Effective mass along ∇x from the ground state's density, in a hexagonal lattice with plane group p31m

In the infinite continuum, H = −∇² + (∇²√ρ)/√ρ has ground state √ρ, where

ρ = 1 + 0.35 C₁ + 0.2 C₂ + 0.1 C₃
C₁ = cos x + cos y + cos(x − y)
C₂ = sin(2x − y) − sin(x − 2y) − sin(x + y)
C₃ = cos(3x − 2y) + cos(3x − y) + cos(2x − 3y) + cos(2x + y) + cos(x − 3y) + cos(x + 2y)

The coordinates are the phases of the reciprocal basis vectors, in which ∇² = ∂x² + ∂x∂y + ∂y². For small k along ∇x the lowest band is φ|k|². Bound φ = m/m*, which is also a mean-field condensate's superfluid fraction at this density.

Bounds are rounded outwards (lower ones down, upper ones up). Percentages come from the printed numbers.

For periodic u, the state √ρ exp(iκ(x + u)) has energy κ²J, where J = ⟨ρ|∇(x + u)|²⟩ is a mean over the cell. The best u is exact to order κ², so φ = min J. Subdividing the cell proves 0.17 ≤ ρ ≤ 2.66, so φ ≥ 0.17. By Cauchy–Schwarz, any conserved current also gives a lower bound. A uniform one gives φ ≥ 1/⟨1/ρ⟩ ≥ 0.72. At fixed x, ρ averages to 1 + 0.35 cos x, so the best u(x) gives the harmonic mean of that, φ ≤ 0.94.

Any u has a residual r = ∇·ρ∇(x + u), and correcting it would lower J by exactly ⟨r (−∇·ρ∇)⁻¹ r⟩. Replacing ρ there by its extremes puts the minimum between J − R/0.17 and J − R/2.66, where R = ⟨r (−∇²)⁻¹ r⟩. These 32 waves are needed, with −∇²f = tf:

wave | t | mean square
f₁ = sin x | 1 | 1/2
f₂ = sin y + sin(x − y) | 1 | 1
f₃ = cos(2x − y) − cos(x + y) | 3 | 1
f₄ = sin(3x − y) + sin(2x + y) | 7 | 1
f₅ = sin(3x − 2y) + sin(x + 2y) | 7 | 1
f₆ = sin(2x − 3y) − sin(x − 3y) | 7 | 1
f₇ = cos y − cos(x − y) | 1 | 1
f₈ = sin(2x − y) + sin(x + y) | 3 | 1
f₉ = sin 2x | 4 | 1/2
f₁₀ = cos 2y − cos(2x − 2y) | 4 | 1
f₁₁ = sin 2y + sin(2x − 2y) | 4 | 1
f₁₂ = cos(3x − y) − cos(2x + y) | 7 | 1
f₁₃ = cos(3x − 2y) − cos(x + 2y) | 7 | 1
f₁₄ = cos(2x − 3y) − cos(x − 3y) | 7 | 1
f₁₅ = sin 3x | 9 | 1/2
f₁₆ = sin 3y + sin(3x − 3y) | 9 | 1
f₁₇ = sin(4x − 2y) + sin(2x + 2y) | 12 | 1
f₁₈ = cos(4x − y) − cos(3x + y) | 13 | 1
f₁₉ = sin(4x − y) + sin(3x + y) | 13 | 1
f₂₀ = cos(4x − 3y) − cos(x + 3y) | 13 | 1
f₂₁ = sin(4x − 3y) + sin(x + 3y) | 13 | 1
f₂₂ = cos(3x − 4y) − cos(x − 4y) | 13 | 1
f₂₃ = sin(3x − 4y) − sin(x − 4y) | 13 | 1
f₂₄ = cos 4y − cos(4x − 4y) | 16 | 1
f₂₅ = sin 4y + sin(4x − 4y) | 16 | 1
f₂₆ = cos(5x − 2y) − cos(3x + 2y) | 19 | 1
f₂₇ = cos(5x − 3y) − cos(2x + 3y) | 19 | 1
f₂₈ = sin(5x − y) + sin(4x + y) | 21 | 1
f₂₉ = sin(5x − 4y) + sin(x + 4y) | 21 | 1
f₃₀ = sin 5x | 25 | 1/2
f₃₁ = sin(6x − 3y) + sin(3x + 3y) | 27 | 1
f₃₂ = sin(6x − 2y) + sin(4x + 2y) | 28 | 1

∇x·∇C₁ = −f₁ − 0.5 f₂, ∇x·∇C₂ = 1.5 f₃ and ∇x·∇C₃ = −2.5 f₄ − 2 f₅ − 0.5 f₆. So u = 0 has r = −0.35 f₁ − 0.175 f₂ + 0.3 f₃ − 0.25 f₄ − 0.2 f₅ − 0.05 f₆ and R = 0.35²×(1/2)/1 + 0.175²×1/1 + 0.3²×1/3 + 0.25²×1/7 + 0.2²×1/7 + 0.05²×1/7 ≈ 0.1369, giving 0.19 ≤ φ ≤ 0.95, which gains nothing from below. Next vary u in f₁, f₂, f₃ and f₄.

−∇·(C₁∇f₁) = (1/4) f₂ + (3/4) f₈ + f₉
−∇·(C₂∇f₁) = (1/4) f₇ − (1/2) f₁₀ − (5/4) f₁₂
−∇·(C₃∇f₁) = (1/4) f₆ + (3/4) f₈ + (1/2) f₁₁ + (3/4) f₁₆ + (3/2) f₁₇ + (7/4) f₁₉
−∇·(C₁∇f₂) = (1/2) f₁ − (1/4) f₂ + (3/4) f₈ + f₁₁
−∇·(C₂∇f₂) = (1/4) f₇ − (1/2) f₁₀ − (5/4) f₁₃ + (5/4) f₁₄
−∇·(C₃∇f₂) = (1/4) f₄ − (1/4) f₅ + (3/4) f₈ + f₉ − (1/2) f₁₁ + (3/2) f₁₅ − (3/4) f₁₆ + (3/2) f₁₇ + (7/4) f₂₁ + (7/4) f₂₃
−∇·(C₁∇f₃) = −(3/4) f₇ − (3/2) f₁₀ + (9/4) f₁₂ + (9/4) f₁₃
−∇·(C₂∇f₃) = (3/4) f₈ − (9/2) f₁₅ − (9/4) f₁₆ + 3 f₁₇
−∇·(C₃∇f₃) = (3/4) f₇ − (3/4) f₁₃ − (3/4) f₁₄ − (9/4) f₁₈ + (9/4) f₂₂ − 3 f₂₄ + (15/4) f₂₆ + (15/4) f₂₇
−∇·(C₁∇f₄) = (13/4) f₅ + (9/4) f₈ + 5 f₉ + (15/2) f₁₅ + (9/2) f₁₇ + (19/4) f₁₉
−∇·(C₂∇f₄) = 2 f₁₀ + (11/4) f₁₂ + (17/4) f₂₀ − (23/4) f₂₆
−∇·(C₃∇f₄) = (1/4) f₂ + (7/4) f₅ + (7/4) f₆ + 3 f₁₇ + 4 f₂₅ + (21/4) f₂₈ + (21/4) f₂₉ + (25/2) f₃₀ + (27/4) f₃₁ + 7 f₃₂

With coefficients c₁, c₂, c₃ and c₄, J = 1 + 0.35 c₁ + 0.35 c₂ − 0.6 c₃ + 0.5 c₄ + 0.5 c₁² + 0.175 c₁c₂ + 0.9125 c₂² + 0.05 c₂c₄ + 3 c₃² + 7 c₄². Near its minimum, u = −0.32 f₁ − 0.16 f₂ + 0.1 f₃ − 0.04 f₄ has J ≈ 0.877 and
r = −0.002 f₁ + 0.034 f₄ − 0.1515 f₅ − 0.035 f₆ + 0.04275 f₇ + 0.1785 f₈ + 0.198 f₉ + 0.0205 f₁₀ + 0.064 f₁₁ − 0.13675 f₁₂ − 0.11125 f₁₃ + 0.0475 f₁₄ + 0.219 f₁₅ + 0.057 f₁₆ + 0.087 f₁₇ + 0.0225 f₁₈ + 0.1225 f₁₉ + 0.034 f₂₀ + 0.028 f₂₁ − 0.0225 f₂₂ + 0.028 f₂₃ + 0.03 f₂₄ + 0.016 f₂₅ − 0.0835 f₂₆ − 0.0375 f₂₇ + 0.021 f₂₈ + 0.021 f₂₉ + 0.05 f₃₀ + 0.027 f₃₁ + 0.028 f₃₂.
Then R ≈ 0.0326 (its largest parts being 33% from f₈, 15% from f₉ and 10% from f₅), so 0.68 ≤ φ ≤ 0.87. The best u has the symmetry of ∇x·∇ρ, and all such waves up to a cutoff give:

symmetrized waves in u | J ≤ | φ ≥ | φ ≤ | width/(1 − φ) | time
14 with t ≤ 7 | 0.848 | 0.790 | 0.844 | 33% | 11 ms
34 with t ≤ 19 | 0.8374 | 0.8283 | 0.8368 | 5.2% | 4 ms
78 with t ≤ 43 | 0.83551 | 0.83475 | 0.83546 | 0.43% | 1 ms
175 with t ≤ 97 | 0.835321 | 0.835300 | 0.835320 | 0.012% | 13 ms
376 with t ≤ 211 | 0.83531514 | 0.83531495 | 0.83531513 | 0.00011% | 0.1 s

So 1.19715298 ≤ m*/m ≤ 1.19715325. Second order in ρ − 1 gives 1 − 0.1369, which is provably too high, by about 17% of 1 − φ.

Changing the modulation gives:

ρ | second order | certified φ
1 + 0.175 C₁ + 0.1 C₂ + 0.05 C₃ | 0.966 | [0.964, 0.965]
1 − 0.175 C₁ − 0.1 C₂ − 0.05 C₃ | 0.966 | [0.960, 0.961]
1 + 0.2 C₂ + 0.1 C₃ | 0.955 | [0.952, 0.953]
1 + 0.35 C₁ + 0.1 C₃ | 0.893 | [0.874, 0.875]
1 + 0.35 C₁ + 0.2 C₂ | 0.878 | [0.867, 0.868]